Consistent marginals for the spin-(1, ½) XXZ chain with single-ion anisotropy

Each cell n ∈ ℤ has spins aₙ and bₙ of lengths 1 and ½ (ħ = 1), and

H = Σₙ [aˣₙbˣₙ + aʸₙbʸₙ + bˣₙaˣₙ₊₁ + bʸₙaʸₙ₊₁ − 0.5 (aᶻₙbᶻₙ + bᶻₙaᶻₙ₊₁) − 0.25 (aᶻₙ)²].

Bound the ground-state energy per cell, e, by requiring a cluster's density matrix to look translation invariant.

Gaps and percentages come from the printed, rounded numbers, unless stated otherwise.

On the consecutive sites a₁, b₁, a₂, b₂, a₃ (written a₁…a₃), sharing each term equally among its copies gives

K = (1/2) (aˣ₁bˣ₁ + aʸ₁bʸ₁ + aˣ₂bˣ₂ + aʸ₂bʸ₂ + bˣ₁aˣ₂ + bʸ₁aʸ₂ + bˣ₂aˣ₃ + bʸ₂aʸ₃) − (1/4) (aᶻ₁bᶻ₁ + aᶻ₂bᶻ₂ + bᶻ₁aᶻ₂ + bᶻ₂aᶻ₃) − (1/12) [(aᶻ₁)² + (aᶻ₂)² + (aᶻ₃)²],

whose translates add up to H. The lowest sectors of K begin at −1.20029 for total Sᶻ = 0 (26 states), −1.183 for ±1 (22) and −1.123 for ±2 (13). So e ≥ −1.20029 (bounds are verified and rounded outwards). Averaged over translations, the true state has the same reduced density matrix (marginal) on a₁b₁a₂ and a₂b₂a₃, and minimizing ⟨K⟩ under that condition raises the bound to −1.19843. To see what matters, each row below requires one more operator to have the same mean on all its copies in the cluster. Each was picked for its gain and simplicity, from up to 13 tried at that step. Any last rows that gained almost nothing are left out.

operator | copies' means in the previous optimal density matrix | e ≥ | part of the full gain so far | lost if only this row is dropped (from unrounded values)
aˣₙbˣₙ + aʸₙbʸₙ | −0.610, −0.571 | −1.19876 | 82% | 94%
{aₙ·aₙ₊₁, aₙ₊₁·bₙ} (anticommutator) | −1.353, −1.373 | −1.19856 | 93% | 16%
{bₙ·aₙ, aₙ·aₙ₊₁} (anticommutator) | −1.369, −1.357 | −1.19845 | 99% | 6%

The multipliers of these conditions add terms that cancel between translates. Rounded, they give the certificate

K′ = 0.4 (aˣ₁bˣ₁ + aʸ₁bʸ₁) + 0.6 (aˣ₂bˣ₂ + aʸ₂bʸ₂) + 0.5 (bˣ₁aˣ₂ + bʸ₁aʸ₂) + 0.5 (bˣ₂aˣ₃ + bʸ₂aʸ₃) − 0.25 aᶻ₁bᶻ₁ − 0.25 aᶻ₂bᶻ₂ − 0.25 bᶻ₁aᶻ₂ − 0.25 bᶻ₂aᶻ₃ − 0.08 (aᶻ₁)² − 0.09 (aᶻ₂)² − 0.08 (aᶻ₃)² + 0.04 {a₁·a₂, a₂·b₁} − 0.04 {a₂·a₃, a₃·b₂} − 0.02 {b₁·a₁, a₁·a₂} + 0.02 {b₂·a₂, a₂·a₃}.

The lowest sectors of K′ begin at −1.198523 for total Sᶻ = 0, −1.183 for ±1 and −1.129 for ±2. So e ≥ −1.19853. The last row's −1.19845 uses the multipliers before rounding, and the full −1.19843 uses all the conditions, in separate certificates.

On a₁…b₃, equal shares give −1.20047, and equal marginals on a₁…b₂ and a₂…b₃ give −1.19151.

operator | copies' means in the previous optimal density matrix | e ≥ | part of the full gain so far | lost if only this row is dropped (from unrounded values)
aˣₙbˣₙ + aʸₙbʸₙ | −0.56, −0.54, −0.65 | −1.19296 | 84% | 13%
(aᶻₙ)² | 0.537, 0.489, 0.487 | −1.19218 | 93% | 4%
aᶻₙbᶻₙ | −0.091, −0.093, −0.088 | −1.19187 | 96% | 3%

Rounded, the multipliers of these conditions give

K″ = 0.34 (aˣ₁bˣ₁ + aʸ₁bʸ₁) + 0.56 (aˣ₂bˣ₂ + aʸ₂bʸ₂) + 0.1 (aˣ₃bˣ₃ + aʸ₃bʸ₃) + 0.5 (bˣ₁aˣ₂ + bʸ₁aʸ₂) + 0.5 (bˣ₂aˣ₃ + bʸ₂aʸ₃) − 0.16 aᶻ₁bᶻ₁ − 0.28 aᶻ₂bᶻ₂ − 0.06 aᶻ₃bᶻ₃ − 0.25 bᶻ₁aᶻ₂ − 0.25 bᶻ₂aᶻ₃ − 0.06 (aᶻ₁)² − 0.11 (aᶻ₂)² − 0.08 (aᶻ₃)².

The lowest sectors of K″ begin at −1.1919503 for total Sᶻ = ±½, −1.166 for ±3/2 and −1.106 for ±5/2. So e ≥ −1.19196. The last row's −1.19187 uses the multipliers before rounding, and the full −1.19151 uses all the conditions, in separate certificates.

Matrix-product states of bond dimension χ give e ≤ −1.172 (χ = 2) and −1.176 (χ = 4 to 32). The best product state found has −1.1328, so the correlation energy is about 0.0432. The table's three lower bounds impose no condition, equal means for the terms of H, and equal marginals. The gap from the third to −1.176 is given relative to the correlation energy.

best cluster tried of each length | states | no condition | terms of H | marginals | gap | time
a₁b₁a₂ | 18 | −1.216 | −1.216 | −1.216 | 93% | 0.04 s
a₁…b₂ | 36 | −1.216 | −1.216 | −1.216 | 93% | 0.04 s
a₁…a₃ | 108 | −1.20029 | −1.1985 | −1.19843 | 52% | 0.1 s
a₁…b₃ | 216 | −1.20047 | −1.19187 | −1.19151 | 36% | 0.2 s
a₁…a₄ | 648 | −1.190 | −1.187 | −1.187 | 25% | 2 s

Hence −1.187 ≤ e ≤ −1.176. The lower bound comes from the marginals on a₁…a₄, by a separate certificate that is not printed. On a₁…a₄, operators outside H add nothing to the digits of −1.187.

uncertified mean | optimum on 5 spins | on 7 | trial state
aˣₙbˣₙ + aʸₙbʸₙ | −0.587 | −0.576 | −0.566
bˣₙaˣₙ₊₁ + bʸₙaʸₙ₊₁ | −0.587 | −0.576 | −0.566
aᶻₙbᶻₙ | −0.098 | −0.089 | −0.083
bᶻₙaᶻₙ₊₁ | −0.098 | −0.089 | −0.083
(aᶻₙ)² | 0.488 | 0.500 | 0.509
{aₙ·aₙ₊₁, aₙ₊₁·bₙ} | −1.364 | −1.312 | −1.266
{bₙ·aₙ, aₙ·aₙ₊₁} | −1.364 | −1.312 | −1.266

The optimum has entropy under 0.01 bits on a₁…a₃ but 1.63 on a₁b₁a₂, a drop that no translation-invariant state can have. On a₁…a₄ the drop is 0.77 bits.

With coefficient g on O = (aᶻₙ)², equal marginals within a₁…b₃ and freshly optimized trial states with χ ≤ 16 give:

g | e ≥ | e ≤ | product state | gap | ⟨O⟩ at the optimum | in the trial state
−0.125 | −1.132 | −1.115 | −1.064 | 33% | 0.464 | 0.476
−0.25 | −1.19151 | −1.176 | −1.1328 | 36% | 0.495 | 0.509
−0.375 | −1.256 | −1.242 | −1.205 | 38% | 0.528 | 0.541
−0.5 | −1.324 | −1.312 | −1.281 | 39% | 0.561 | 0.574
−0.75 | −1.4718 | −1.4632 | −1.4430 | 43% | 0.625 | 0.635